Is there a gap in a four-state chain with the moves 02 ↔ 20 and 03 ↔ 21?

Each site of an infinite chain has the states |0⟩, |1⟩, |2⟩, |3⟩, and H = Σhᵢ, where hᵢ acts on 2 consecutive sites as P₁ + P₂, with orthogonal projectors on
P₁: |02⟩ − 2|20⟩
P₂: |03⟩ − |21⟩
Bound Δ, the infimum of the positive spectrum over all finite defects and domain walls between zero-energy states.

All bounds are rounded outwards (lower ones down, upper ones up). The percentage width comes from the printed bounds, as does the percentage after “at least”, which is rounded down.

The moves conserve the counts N(1) − N(2) and N(1) + N(3). Up to period 3, the repeating patterns on which no term acts are 0, 1, 2, 3, 01, 13, 23, 001, 011, 013, 113, 123, 133, 223 and 233.

Upper bounds. H maps a finite defect in such patterns only to other shapes and positions of it, and any positive level among these is at least Δ (z is the Bloch phase per step, tried at ±1). A search of hundreds of defects for low levels gave these examples:
- …111 2 111… and …111 03 111… form a closed class, which stays in place. On it 2H = [[1,−1], [−1,1]]. Here there is 1 zero mode, and the next level is 1.
- …111 02 111…, …111 20 111… and …111 003 111… form a closed class, which stays in place. On it 10H = [[7,−4,−5], [−4,8,0], [−5,0,5]]. Here there is 1 zero mode, and the next level is (10 − √10)/10 ≤ 0.6838.
- …000 2 000… only hops, in steps of 1. On it 5H = 5 − 2z − 2z⁻¹. At z = 1 this is 1/5.
- …222 111… reaches more than 1000 shapes. Keeping 3, 10, 40, 200, 1000 of them, always adding the narrowest neighbour (widths up to 3, 10, 40, 200, 1000), and minimizing ⟨H²⟩/⟨H⟩, which ignores zero modes, gives Δ ≤ 0.252, 0.1849, 0.183504, 0.183504, 0.183504.

On 3 sites, h₁+h₂ splits the strings on which it acts into connected classes:
002 020 200 (and 1 more with this spectrum): [[1,−2,0], [−2,5,−2], [0,−2,4]]/5, eigenvalues 0, 3/5, 7/5
003 021 201: [[5,−5,0], [−5,7,−4], [0,−4,8]]/10, characteristic polynomial x(10x² − 20x + 9), eigenvalues 0, (10 − √10)/10, (10 + √10)/10
023 203 221: [[2,−4,0], [−4,13,−5], [0,−5,5]]/10, characteristic polynomial x(5x² − 10x + 3), eigenvalues 0, (5 − √10)/5, (5 + √10)/5
030 210 (and 7 more with this spectrum): [[1,−1], [−1,1]]/2, eigenvalues 0, 1

A short certificate, checked exactly, is M = {h₁,h₂} + ΣᵢΣ_P aᵢ(P) Pᵢ ≥ 0, where h = ΣP:
projector | a₁, a₂ | 1 − Σa
P₁ | 0.5, 0.33 | 0.17
P₂ | 0.01, 0.82 | 0.17
The anticommutators have total weight 1 at distance 1, as in H², and farther terms commute and have products ≥ 0. So the translates of M add up to at most H² − 0.17H, and Δ ≥ 0.17. On each class of connected states on which a term acts, M is
002 020 200 (and 1 more with this spectrum): [[33,−106,80], [−106,342,−260], [80,−260,200]]/500, characteristic polynomial x(5000x² − 5750x + 21), eigenvalues 0, 0.00366, 1.15
003 021 201: [[41,−51,20], [−51,71,−40], [20,−40,40]]/100, characteristic polynomial x(1000x² − 1520x + 279), eigenvalues 0, 0.214, 1.31
023 203 221: [[10,−40,20], [−40,161,−81], [20,−81,41]]/100, characteristic polynomial x(500x² − 1060x + 3), eigenvalues 0, (53 − √2794)/50, (53 + √2794)/50
030 210 (and 3 more with this spectrum): [[1,−1], [−1,1]]/200, eigenvalues 0, 1/100
102 120 (and 1 more with this spectrum): [[33,−66], [−66,132]]/500, eigenvalues 0, 33/100
103 121 (and 1 more with this spectrum): [[41,−41], [−41,41]]/100, eigenvalues 0, 41/50

Lower bounds. Let εₘ be the least nonzero level of m consecutive terms with open ends. Terms more than 1 apart commute, so their products are ≥ 0, and ‖h‖ ≤ 1. Squaring the block and adding its translates, as Knabe did, then gives Δ ≥ (mεₘ − 1)/(m − 1), which no length below makes positive. Gosset and Mozgunov's weights j(m + 1 − j) on the terms give (35/32)(ε₅ − 1/7) at m = 5. More flexibly, a semidefinite program makes Σᵢⱼhᵢhⱼ/(m − |i − j|) − γΣhᵢ/m + Y⊗1 − 1⊗Y ≥ 0 on the block, where Y acts on the excited states of m − 1 terms, within each class of strings that they connect. Over all translates Y cancels and only distant products are missing, so H² ≥ γH and Δ ≥ γ.
m | largest matrix | εₘ ≥ | in the class of | Gosset–Mozgunov | unknowns in Y | γ | seconds
2 | 3 | 0.3675 | 023 | none | 2 | 0.183503 | 0.05
3 | 6 | 0.2516 | 0223 | none | – | not run | 0.02
4 | 10 | 0.2150 | 02223 | 1/56 | – | not run | 0.03
5 | 20 | 0.1999 | 022223 | 0.0623 | – | not run | 0.1

What mattered at m = 2. Each version of that inequality is limited by a worst block state (uncertified), whose products at distance 0, 1, … add up to about the best γ, in units of its energy.
version | % of its energy in the leading parts of h | products by distance | γ
Y = 0 | P₁: 50, P₂: 50 | 1.000, −1.265 | none
full | P₁: 83, P₂: 17 | 1.000, −0.817 | 0.183503

So 0.183503 ≤ Δ ≤ 0.183504, a width of under 0.001% of the upper bound. The level ε₅ exceeds Δ by at least 8.9%.